Rydberg blockade on an 18-site patch of the kagome lattice, at detuning Δ = 0

18 atoms sit on a triangular grid of spacing 1 (dots are empty):
 .   1   .   2   .   .
   .   3   4   5   6   7
 8   .   9   .  10   .
  11  12  13  14   .   .
 .  15   .   .   .   .
  16  17   .   .   .   .
18   .   .   .   .   .
A radius of 2.3 blockades 66 pairs. No such pair may be doubly excited. In units of half the Rabi frequency, H = −Σ σˣᵢ − Δk on the allowed configurations, where k counts excited atoms and Δ = 0. Bound the lowest energy E₀.

Bounds, including those on Hψ/ψ, ⟨k⟩ and the cliques' levels, are rounded outwards (lower ones down, upper ones up). Widths come from the printed bounds.

Keeping the blockade only inside the cliques {1,2}, {3,8,11,12}, {4,5,9,10,13,14}, {6,7}, {15,16,17,18} enlarges the space, which can only lower the energy. Each clique is then a superatom whose drive grows as √size, with lowest level −√6 > −2.45, −√4 = −2 and −√2 > −1.415, so E₀ ≥ −2.45 − 2×2 − 2×1.415 = −9.28.

Off-diagonal elements are ≤ 0, so E₀ ≥ min Hψ/ψ for any ψ > 0 (Barta). The N(k) configurations with k excitations leave at most F(k) atoms free to be excited. Take ψ = 0.53ᵏ. Then Hψ/ψ (last column) is lowest for an excited set that leaves the most free:
k | N | such a set | its free atoms | F | −k/0.53 − 0.53F ≥
0 | 1 | {} | {1…18} | 18 | −9.54
1 | 18 | {7} | {1,2,3,4,8,9,11…18} | 14 | −9.31
2 | 87 | {7,18} | {1,2,3,4,8,9,11,12,13,14} | 10 | −9.08
3 | 130 | {2,7,14} | {8,11,15,16,17,18} | 6 | −8.85
4 | 54 | {2,7,8,14} | {16,17,18} | 3 | −9.14
5 | 7 | {1,7,11,14,18} | {} | 0 | −9.44
So this ψ gives E₀ ≥ −9.54. From above, ψ = 0.45ᵏ weights the rows by N×0.2025ᵏ ≈ 1, 3.65, 3.57, 1.08, 0.0908, 0.00238. The unrounded weights give ⟨k⟩ ≥ 1.533, so E₀ ≤ −(2/0.45)⟨k⟩ ≤ −6.81.

Now let ψ be any function of k. Barta gives E₀ ≥ −9.08 if every ratio r(k) = ψ(k+1)/ψ(k) has F(k)r(k) ≤ 9.08 − k/r(k−1). Rounding each down:
  r(0) = 9.08/18 → 0.5044
  r(1) = (9.08 − 1/0.5044)/14 → 0.5069
  r(2) = (9.08 − 2/0.5069)/10 → 0.5134
  r(3) = (9.08 − 3/0.5134)/6 → 0.5394
  r(4) = (9.08 − 4/0.5394)/3 → 0.5547
and finally 9.08 − 5/0.5547 ≈ 0.066 ≥ 0. This is a tridiagonal eigenproblem with squared off-diagonals (k+1)F(k) = 18, 28, 30, 24, 15. Rayleigh's upper bound replaces F(k) by its mean (k+1)N(k+1)/N(k), giving 18, 2²×87/18 ≈ 19.3, 3²×130/87 ≈ 13.4, 4²×54/130 ≈ 6.65, 5²×7/54 ≈ 3.24.

Barta's and Rayleigh's bounds, each optimized separately, with parameters counted after symmetry and widths relative to the 7.147 that driving provably gains:
  ψ(k), from the two tridiagonal eigenvalues (5 parameters): [−9.0781, −6.8650], 31%
  a factor per excited atom (18 parameters): [−8.4981, −7.1050], 19%
  × a function of k (22 parameters): [−7.8101, −7.1196], 9.7%
  × a factor per free atom (38 parameters, 0.1 s): [−7.2849, −7.1447], 2.0%
  × pair factors at distance 2 in the blockade graph (92 parameters, 0.2 s): [−7.1938, −7.1460], 0.67%
  eigenvector (all 297 configurations): [−7.1471, −7.1470]

Eigenvectors also give E₀ ≥ −6.7222 at Δ = −0.25 and −7.6222 at 0.25. By concavity in Δ, the ground state's ⟨k⟩ lies between 4(7.147 − 6.7222) = 1.6992 and 4(7.6222 − 7.147) = 1.9008.